Is there a gap in a weighted Fredkin chain?

Each site of an infinite chain has the states |u⟩, |d⟩, and H = Σhᵢ, where hᵢ acts on 3 consecutive sites as P₁ + 2P₂ + P₃, with orthogonal projectors on
P₁: |udu⟩ − 4|uud⟩
P₂: 2|dud⟩ − 3|udd⟩
P₃: |uuu⟩
Bound Δ, the infimum of the positive spectrum over all finite defects and domain walls between zero-energy states.

All bounds are rounded outwards (lower ones down, upper ones up). The percentage width comes from the printed bounds, as does the percentage after “at least”, which is rounded down.

The moves conserve the count N(d). Up to period 3, the repeating pattern on which no term acts is d.

Upper bounds. H maps a finite defect in such patterns only to other shapes and positions of it, and any positive level among these is at least Δ (z is the Bloch phase per step, tried at ±1). A search of hundreds of defects for low levels gave this example:
- …ddd u ddd… only hops, in steps of 1. On it 13H = 26 − 12z − 12z⁻¹. At z = 1 this is 2/13.

On 4 sites, h₁+h₂ splits the strings on which it acts into connected classes:
uuuu: 2
uuud uudu uduu: [[33,−4,0], [−4,17,−4], [0,−4,1]]/17, characteristic polynomial (x − 1)(289x² − 578x + 1), eigenvalues (17 − 12√2)/17, 1, (17 + 12√2)/17
uudd udud: [[514,−256], [−256,149]]/221, characteristic polynomial 221x² − 663x + 50, eigenvalues 0.0774, 2.92
uddu duud dudu: [[306,0,−204], [0,208,−52], [−204,−52,149]]/221, characteristic polynomial x(221x² − 663x + 434), eigenvalues 0, 0.965, 2.03
uddd dudd ddud: [[18,−12,0], [−12,26,−12], [0,−12,8]]/13, eigenvalues 0, 14/13, 38/13
duuu: 1

On 5 sites, h₁+h₂+h₃ has these lowest classes:
uuuud uuudu uuduu uduuu: [[50,−4,0,0], [−4,34,−4,0], [0,−4,17,−4], [0,0,−4,18]]/17, characteristic polynomial (x − 2)(289x³ − 1445x² + 2008x − 820), eigenvalues 0.765, 1.24, 2, 3.00
uuudd uudud uuddu uduud ududu: [[735,−256,0,0,0], [−256,357,0,−52,0], [0,0,514,0,−256], [0,−52,0,221,−52], [0,0,−256,−52,162]]/221, eigenvalues 0.0740, 0.831, 1.24, 2.94, …
uuddd ududd uddud duudd dudud: [[514,−256,0,0,0], [−256,455,−204,0,0], [0,−204,442,0,−204], [0,0,0,514,−256], [0,0,−204,−256,285]]/221, eigenvalues 0.0594, 0.855, 2.18, 3.17, …
udduu duuud duudu duduu: [[306,0,0,−204], [0,429,−52,0], [0,−52,221,−52], [−204,0,−52,149]]/221, characteristic polynomial 3757x⁴ − 18785x³ + 29933x² − 14795x + 18, eigenvalues 0.00122, 0.967, 1.98, 2.05
udddd duddd ddudd dddud: [[18,−12,0,0], [−12,26,−12,0], [0,−12,26,−12], [0,0,−12,8]]/13, characteristic polynomial x(x − 2)(169x² − 676x + 388), eigenvalues 0, (26 − 12√2)/13, 2, (26 + 12√2)/13

Lower bounds. Let εₘ be the least nonzero level of m consecutive terms with open ends. Terms more than 2 apart commute, so their products are ≥ 0, and ‖h‖ ≤ 2. Squaring the block and adding its translates, as Knabe did, then gives Δ ≥ (mεₘ − 2² × 2)/(m − 2), which no length below makes positive. More flexibly, a semidefinite program makes Σᵢⱼhᵢhⱼ/(m − |i − j|) − γΣhᵢ/m + Y⊗1 − 1⊗Y ≥ 0 on the block, where Y acts on the excited states of m − 1 terms, within each class of strings that they connect. Over all translates Y cancels and only distant products are missing, so H² ≥ γH and Δ ≥ γ.
m | largest matrix | εₘ ≥ | in the class of | unknowns in Y | γ | seconds
3 | 5 | 0.00121 | udduu | 17 | fails (≈ −0.33) | 0.02
4 | 9 | 0.00107 | uddduu | 65 | 0.0575 | 0.06
5 | 14 | 0.00102 | udddduu | 219 | 0.153846 | 0.09
6 | 28 | 0.00100 | uddddduu | – | not run | 0.02
7 | 48 | 0.000993 | udddddduu | – | not run | 0.03
8 | 90 | 0.000989 | uddddddduu | – | not run | 0.06
9 | 165 | 0.000987 | udddddddduu | – | not run | 0.1

What mattered at m = 5. Each version of that inequality is limited by a worst block state (uncertified), whose products at distance 0, 1, … add up to about the best γ, in units of its energy. With Y = 0 it has 3, 12, 26, 32, 27% of its energy on successive terms, whereas Y forces equal shares.
version | % of its energy in the leading parts of h | products by distance | γ
Y = 0 | P₂: 58, P₁: 42 | 1.585, −1.283, −0.707, 0.001, 0.0001 | none
no products beyond distance 2 | P₂: 61, P₁: 39, the rest: <1 | 1.610, −0.403, −1.315 | none
full | P₂: 100 | 2.000, −1.846, ≈0, ≈0, ≈0 | 0.153846

So 0.153846 ≤ Δ ≤ 2/13, a width of under 0.001% of the upper bound. The level ε₉ ≤ 0.000988, with ≈0, ≈0, ≈0, ≈0, ≈0, ≈0, <1, 50, 50% of its energy on successive terms, lies at least 99% below Δ: the ends put it inside the bulk gap.